Uncertainty principles compared for a Coulomb potential with a 1/r³ core in three dimensions

(a) A particle in three dimensions has H = −∇² + V with V = 2/r³ − 4/r (ħ²/2m = 1). E₀ is its lowest energy with angular momentum ℓ = 1. Find which inequalities for the kinetic energy T bound E₀, and how well.
(b) As in (a), with V = 2/r³ − 12/r.
(c) As in (a), with V = 2/r³ − 20/r.

Bounds are rounded outwards (lower ones down, upper ones up). Gaps and percentages come from the rounded numbers as printed.

(a) Writing ψ = rYf(r), with Y a spherical harmonic, makes f a radial function in 5 dimensions, with ∇²f = f″ + 4f′/r and weight r⁴.

The radial field r^q has divergence (q + 4)r^(q − 1), so Cauchy–Schwarz gives 4T⟨r^(2q)⟩ ≥ (q + 4)²⟨r^(q − 1)⟩². The power means ⟨r^k⟩^(1/k) grow with k.

Hardy, q = −1. T ≥ (9/4)⟨1/r²⟩, so H ≥ U = −4/r + 9/(4r²) + 2/r³, and
  r³(U + 6/5) = 6r³/5 − 4r² + 9r/4 + 2 = (6/5)r(r − 15/8)² + (1/2)(r − 2)² + r/32 ≥ 0
gives E₀ ≥ −6/5 = −1.2.

Coulomb, q = 0. With s = 1/⟨1/r⟩, T ≥ 4/s², while ⟨1/r⟩ = 1/s and ⟨1/r³⟩ ≥ 1/s³. So ⟨H⟩ ≥ F = −4/s + 4/s² + 2/s³, and
  s³(F + 21/25) = 21s³/25 − 4s² + 4s + 2 = (s − 5/2)²(21s/25 + 3/40) + (1/8)(s − 7/2)² ≥ 0
gives E₀ ≥ −21/25 = −0.84.

Heisenberg, q = 1. With s = √⟨r²⟩, T ≥ 25/(4s²). But ⟨1/r⟩ ≥ 1/s points the wrong way for −4/r, so the minimum of −4/s + 25/(4s²) + 2/s³, about −0.5861, is not shown to be a bound. Numerically it lies above E₀.

Upper bound. The mean energy of any trial state is at least E₀. Take f = φ = r e^(−r), so that f′/φ = 1/r − 1. Averaging over the normalized φ², ⟨rⁿ⁺¹⟩/⟨rⁿ⟩ = (n + 7)/2, so ⟨1/r³⟩ = 1/15, ⟨1/r²⟩ = 2/15 and ⟨1/r⟩ = 1/3. Then
  kinetic = ⟨1 − 2/r + 1/r²⟩ = 1 − 2/3 + 2/15 = 7/15
  potential = ⟨−4/r + 2/r³⟩ = −4/3 + 2/15 = −6/5
and E₀ ≤ 7/15 − 6/5 = −11/15 < −0.7333.

So −0.8400 ≤ E₀ ≤ −0.7333, a gap of 15% of the binding energy. Numerically (uncertified) E₀ ≈ −0.73452. On the same scale the lower bounds −1.2000 and −0.8400 miss it by 63% and 14%, and the upper by 0.17%.

(b) Hardy, q = −1. T ≥ (9/4)⟨1/r²⟩, so H ≥ U = −12/r + 9/(4r²) + 2/r³, and
  r³(U + 948/121) = 948r³/121 − 12r² + 9r/4 + 2 = (r − 11/12)²(948r/121 + 26/11) + 1/72 ≥ 0
gives E₀ ≥ −948/121 > −7.835.

Coulomb, q = 0. With s = 1/⟨1/r⟩, T ≥ 4/s², while ⟨1/r⟩ = 1/s and ⟨1/r³⟩ ≥ 1/s³. So ⟨H⟩ ≥ F = −12/s + 4/s² + 2/s³, and
  s³(F + 153/25) = 153s³/25 − 12s² + 4s + 2 = (153/25)s(s − 11/10)² + (183/125)(s − 7/6)² + 27s/2500 + 11/1500 ≥ 0
gives E₀ ≥ −153/25 = −6.12.

Heisenberg, q = 1. With s = √⟨r²⟩, T ≥ 25/(4s²). But ⟨1/r⟩ ≥ 1/s points the wrong way for −12/r, so the minimum of −12/s + 25/(4s²) + 2/s³, about −4.654, is not shown to be a bound. Numerically it lies above E₀.

Upper bound. Take f = φ = r^(5/3) e^(−8r/3), so that f′/φ = 5/(3r) − 8/3. Averaging over the normalized φ², ⟨rⁿ⁺¹⟩/⟨rⁿ⟩ = (3n + 25)/16, so ⟨1/r³⟩ = 128/209, ⟨1/r²⟩ = 128/209 and ⟨1/r⟩ = 8/11. Then
  kinetic = ⟨64/9 − 80/(9r) + 25/(9r²)⟩ = 64/9 − 640/99 + 3200/1881 = 1472/627
  potential = ⟨−12/r + 2/r³⟩ = −96/11 + 256/209 = −1568/209
and E₀ ≤ 1472/627 − 1568/209 = −3232/627 < −5.154.

So −6.120 ≤ E₀ ≤ −5.154, a gap of 19% of the binding energy. Numerically (uncertified) E₀ ≈ −5.1680. On the same scale the lower bounds −7.835 and −6.120 miss it by 52% and 18%, and the upper by 0.27%.

(c) Hardy, q = −1. T ≥ (9/4)⟨1/r²⟩, so H ≥ U = −20/r + 9/(4r²) + 2/r³, and
  r³(U + 73/4) = 73r³/4 − 20r² + 9r/4 + 2 = (r − 2/3)²(73r/4 + 407/96) + (3/32)(r − 10/9)² ≥ 0
gives E₀ ≥ −73/4 = −18.25.

Coulomb, q = 0. With s = 1/⟨1/r⟩, T ≥ 4/s², while ⟨1/r⟩ = 1/s and ⟨1/r³⟩ ≥ 1/s³. So ⟨H⟩ ≥ F = −20/s + 4/s² + 2/s³, and
  s³(F + 15) = 15s³ − 20s² + 4s + 2 = (s − 4/5)²(15s + 2) + 2(s − 3/5)² ≥ 0
gives E₀ ≥ −15.

Heisenberg, q = 1. With s = √⟨r²⟩, T ≥ 25/(4s²). But ⟨1/r⟩ ≥ 1/s points the wrong way for −20/r, so the minimum of −20/s + 25/(4s²) + 2/s³, about −11.80, is not shown to be a bound. Numerically it lies above E₀.

Upper bound. Take f = φ = r² e^(−21r/5), so that f′/φ = 2/r − 21/5. Averaging over the normalized φ², ⟨rⁿ⁺¹⟩/⟨rⁿ⟩ = 5(n + 9)/42, so ⟨1/r³⟩ = 441/250, ⟨1/r²⟩ = 63/50 and ⟨1/r⟩ = 21/20. Then
  kinetic = ⟨441/25 − 84/(5r) + 4/r²⟩ = 441/25 − 441/25 + 126/25 = 126/25
  potential = ⟨−20/r + 2/r³⟩ = −21 + 441/125 = −2184/125
and E₀ ≤ 126/25 − 2184/125 = −1554/125 = −12.432.

So −15.000 ≤ E₀ ≤ −12.432, a gap of 22% of the height above the bottom of the well (11.9). Numerically (uncertified) E₀ ≈ −12.4492. On the same scale the lower bounds −18.250 and −15.000 miss it by 49% and 21%, and the upper by 0.14%.